Lower bounds from smaller clusters, for charges (+2, +2, −1, −1, −2) of masses (2, 2, 1, 1, 1)

Five point charges move in continuous three-dimensional space, with H = Σ pᵢ²/2mᵢ + Σᵢ<ⱼ qᵢqⱼ/rᵢⱼ and ħ = 1. Particles 1 to 5 have charges +2, +2, −1, −1, −2 and masses 2, 2, 1, 1, 1. E is the bottom of the spectrum, at zero total momentum, with identical particles symmetric in space. Labels such as 13 name groups of particles. Bound E by splitting H.

Bounds are rounded outwards (lower ones down, upper ones up). Gaps, and percentages of them, come from the printed numbers.

If H is split into pieces, E is at least the sum of their ground energies. An attraction −g/r with kinetic energy νk²/2, where the momentum k is conjugate to the separation, has the ground energy −g²/(2ν). An isolated pair has ν = 1/mᵢ + 1/mⱼ:
attracting pairs | g | ν | energy alone
13, 14, 23, 24 | 2 | 1.5 | −4/3
15, 25 | 4 | 1.5 | −16/3

Drop the repulsions (12, 34, 35, 45) and divide each particle's kinetic energy equally among its attractions. Rounded down, the pairs get ν₁₃ = ν₁₄ = ν₁₅ = ν₂₃ = ν₂₄ = ν₂₅ = 2/3, so E ≥ −½[4 × 4/(2/3) + 2 × 16/(2/3)] = −36.000. Better, particle 1 gives all to 15; 2 gives all to 25; 3 gives 0.5 to 13 and 0.5 to 23; 4 gives 0.5 to 14 and 0.5 to 24; 5 gives 0.5 to 15 and 0.5 to 25. Then ν₁₃ = ν₁₄ = ν₂₃ = ν₂₄ = 0.5; ν₁₅ = ν₂₅ = 1, and E ≥ −½[4 × 4/0.5 + 2 × 16/1] = −32.000.

At zero total momentum p₁ can be eliminated, and any combination Σcₙpₙ with cⱼ − cᵢ = 1 (and c₁ = 0) is conjugate to the separation of i and j. A semidefinite program picks
k₁₃ = 0.286p₂ + p₃ + 0.223p₄ + 0.194p₅, ν₁₃ = 0.826
k₁₄ = 0.286p₂ + 0.223p₃ + p₄ + 0.194p₅, ν₁₄ = 0.826
k₁₅ = 0.554p₂ + 0.377p₃ + 0.377p₄ + p₅, ν₁₅ = 1.187
k₂₃ = −0.286p₂ + 0.714p₃ − 0.063p₄ − 0.092p₅, ν₂₃ = 0.826
k₂₄ = −0.286p₂ − 0.063p₃ + 0.714p₄ − 0.092p₅, ν₂₄ = 0.826
k₂₅ = −0.554p₂ − 0.178p₃ − 0.178p₄ + 0.446p₅, ν₂₅ = 1.187
To three decimals, Σνk² is 0.999p₂² + 1.498p₃² + 1.498p₄² + 1.499p₅² + p₂·p₃ + p₂·p₄ + 0.999p₂·p₅ + 1.001p₃·p₄ + p₃·p₅ + p₄·p₅, and twice the kinetic energy is p₂² + 1.5p₃² + 1.5p₄² + 1.5p₅² + p₂·p₃ + p₂·p₄ + p₂·p₅ + p₃·p₄ + p₃·p₅ + p₄·p₅. Unrounded, the latter minus the former is positive semidefinite. So E ≥ −½[4 × 4/0.826 + 2 × 16/1.187] ≥ −23.165.

A triple can also keep part of a repulsion. Each takes a positive part of the kinetic form, which fixes its three ν (rounded here, with their shares of the isolated values; the rest of each is spent in triples that lack that pair). Its energy is at least inf (hφ)/φ for its Hamiltonian h and any φ > 0 (Barta). Here log φ is a polynomial of 255 terms in compactified distances, and Bernstein expansions verify the infimum. With optimized shares:
134 (and likewise 234): potential −0.44/r₁₃ − 0.44/r₁₄ + 0.5/r₃₄, with ν₁₃ = 0.2413 (16%), ν₁₄ = 0.2413 (16%), ν₃₄ = 0.0547 (2.7%). Its pair 13 alone would have −0.4012, and the triple is above −0.4054.
135 (and likewise 145, 235, 245): potential −0.98/r₁₃ − 0.7/r₁₅ + 1/r₃₅, with ν₁₃ = 0.5104 (34%), ν₁₅ = 0.2640 (18%), ν₃₅ = 0.0740 (3.7%). Its pair 13 alone would have −0.9408, and the triple is above −0.9482.
123 (and likewise 124): potential −0.58/r₁₃ − 0.58/r₂₃ + 0.48/r₁₂, with ν₁₃ = 0.4630 (31%), ν₂₃ = 0.4630 (31%), ν₁₂ = 0.0009 (0.090%). Its pair 13 alone would have −0.3633, and the triple is above −0.5020.
125: potential −2.6/r₁₅ − 2.6/r₂₅ + 3.04/r₁₂, with ν₁₅ = 0.9361 (62%), ν₂₅ = 0.9361 (62%), ν₁₂ = 0.0794 (7.9%). Its pair 15 alone would have −3.611, and the triple is above −3.6408.
So E ≥ −2 × 0.4054 − 4 × 0.9482 − 2 × 0.5020 − 3.6408 ≥ −9.249.

From above, 300 correlated Gaussians give E ≤ −7.660, in ball arithmetic. Relative to that energy:
pieces | E ≥ | gap | seconds
pairs, equal shares | −36.000 | 370% | –
pairs, tuned shares | −32.000 | 318% | –
pairs, mixed momenta | −23.165 | 202% | 0.02
triples | −9.249 | 21% | 82
Thus −9.249 ≤ E ≤ −7.660, from the row for triples. Triples close 90% of the gap that pairs leave.

The rest is uncertified. The triples' own trial energies add up to −9.171, so up to about 4.9% of their gap comes from bounding them, and the rest from the splitting. With the repulsions dropped, the best triples would give about −22.4. In the Gaussian state the repulsion is 4.04 (12), 0.674 (34) and 3.31 (35, 45), or 52% of the pairs' gap of 15.505. Each triple's mean in that state exceeds its bound. The last column is the loss, relative to |E|, of the best splitting without that triple and its copies.
triple | mean | excess, over all copies | loss without it
134 (×2) | −0.2721 | 0.2666 | 7.0%
135 (×4) | −0.7426 | 0.8224 | 49%
123 (×2) | −0.3476 | 0.3088 | 11%
125 | −3.4502 | 0.1906 | 55%

The relaxations' optimal ⟨1/r⟩, beside the Gaussian state's:
pairs | coupling | pairs' optimum | triples' optimum | Gaussians
12 | +4 | dropped | 0.71 | 1.01
13, 14, 23, 24 | −2 | 2.42 | 1.1 | 0.997
15, 25 | −4 | 3.37 | 1.8 | 1.92
34 | +1 | dropped | 0.42 | 0.674
35, 45 | +2 | dropped | 0.51 | 0.828